Closed-form bounds for a C₂₄H₁₆ hydrocarbon with five hexagons in the Hubbard model

The molecule is C₂₄H₁₆, with the SMILES c1ccc(-c2c3ccccc3cc3ccc4ccccc4c23)cc1. Its 24 carbons, numbered in that order, have one π orbital each, and the 28 bonds are 1–2–…–22, 23–24, 1–24, 4–23, 5–22, 6–11, 13–22 and 16–21. The Hamiltonian is H = −t Σ hᵢⱼ + U Σ nᵢ↑nᵢ↓, where hᵢⱼ = Σσ (c†ᵢσ cⱼσ + h.c.) hops along a bond. Here t = 1 and U = 8, so energies are in units of t.

We bracket E₀, the lowest energy of this finite lattice model with 24 π electrons, from the bond graph and its spectrum. Working figures are rounded, while bounds come from interval arithmetic.

Bounds are rounded outwards (lower ones down, upper ones up), and working figures to the nearest. Gaps and percentages come from the printed bounds.

The graph is bipartite, with the 12 atoms 1, 3, 5, 7, 9, 11, 13, 15, 17, 19, 21 and 23 on one sublattice and 12 on the other, so by Lieb's theorem the ground state has spin 0. Its adjacency matrix A has no zero eigenvalues, and the eigenvalues are ±x, where y = x² solves y¹² − 28y¹¹ + 338y¹⁰ − … + 196 = 0. So x = 2.55116, 2.20713, 2.06070, 1.75429, 1.55193, 1.33902, 1.20964, 1 (three times), 0.68791 and 0.39774. Dropping the repulsion gives E₀ ≥ −2Σx ≥ −33.520.

Langer and Mattis's bound splits H − 48 by spin, into two copies of Tσ + 2Σsᵢ(nᵢσ − ½), where Tσ is one spin's hopping and sᵢ = 2nᵢ,−σ − 1 = ±1 is conserved. With s the diagonal matrix of those signs, each is at least −½tr√(A² + 4 − 2(As + sA)). Changing sign on one sublattice reverses only the last term, so by concavity it can be dropped:
E₀ ≥ 48 − tr√(A² + 4) ≈ 48 − 2(3.24167 + 2.97849 + 2.87167 + 2.66036 + 2.53150 + 2.40686 + 2.33736 + 3×2.23607 + 2.11500 + 2.03917) = −11.78058, and the certified bound is E₀ ≥ −11.781.

Counting closed walks avoids the eigenvalues. From tr A² = 56, Jensen's inequality gives E₀ ≥ 48 − 24√(7/3 + 4) ≥ −12.399. The graph has 28 bonds, 40 two-bond paths, 59 three-bond paths, eight three-armed stars and five 6-cycles, so tr A⁴ = 2×28 + 4×40 = 216 and tr A⁶ = 2×28 + 12×40 + 6×59 + 12×8 + 12×5 = 1046. The Gauss rule with these moments of y = x² has nodes at the roots of 128y² − 813y + 745, 1.1105 and 5.2410, with weights 16.8950 and 7.1050. It can only overestimate √(y + 4), whose fourth derivative is negative, so E₀ ≥ −11.793, which recovers 98% of the 0.618 that Jensen lost.

For upper bounds, let the two spins fill the negative levels of −A with opposite staggered potentials ±Δ. At Δ = 3.7, with ω = √(x² + Δ²), each eigenvalue ±x contributes −x²/ω to the hopping energy and Δ/ω to the total staggered moment.

x | eigenvalues | ω | x²/ω | Δ/ω
2.55116 | 2 | 4.49426 | 1.44816 | 0.82327
2.20713 | 2 | 4.30830 | 1.13071 | 0.85881
2.06070 | 2 | 4.23515 | 1.00268 | 0.87364
1.75429 | 2 | 4.09482 | 0.75157 | 0.90358
1.55193 | 2 | 4.01229 | 0.60028 | 0.92217
1.33902 | 2 | 3.93484 | 0.45567 | 0.94032
1.20964 | 2 | 3.89271 | 0.37589 | 0.95049
1.00000 | 6 | 3.83275 | 0.26091 | 0.96536
0.68791 | 2 | 3.76341 | 0.12574 | 0.98315
0.39774 | 2 | 3.72132 | 0.04251 | 0.99427

The hopping energy is −13.43188, and the moment per atom is m = 0.928815. Each atom's double occupancy is (1 − mᵢ²)/4, and uneven moments only lower the total, so this spin-density wave's repulsion is at most 48(1 − m²) ≈ 6.59053, and E₀ ≤ −6.841. A self-consistent unrestricted determinant reaches −6.849, with |n↑ − n↓| = 0.94 (1, 2, 3, 7, 8, 9, 10, 12, 14, 15, 17, 18, 19, 20, 23, 24) and 0.91 (4, 5, 6, 11, 13, 16, 21, 22) on the atoms in brackets.

A product of singlets puts the six-electron ground state on the hexagons {1, 2, 3, 4, 23, 24}, {5, 6, 11, 12, 13, 22} and {16, 17, 18, 19, 20, 21} (at most −2.0481 each) and the two-electron one on 7–8, 9–10 and 14–15 (4 − √20 = −0.4721 each). The other seven bonds average to zero, so E₀ ≤ −7.560.

With the product of singlets, −11.781 ≤ E₀ ≤ −7.560, a gap of 56% of that state's binding energy from separate atoms. Redoing the closed-form constructions at other U, with Δ retuned (to 0, the free determinant, for U ≤ 2), gives:

U | E₀ ≥ | ≤ spin-density wave | ≤ product of singlets | gap to the best of these
0.5 | −30.691 | −30.519 | −27.122 | 0.56%
1 | −28.192 | −27.519 | −24.487 | 2.4%
2 | −24.040 | −21.519 | −19.936 | 12%
4 | −18.186 | −12.884 | −13.491 | 35%
16 | −6.632 | −3.479 | −3.919 | 69%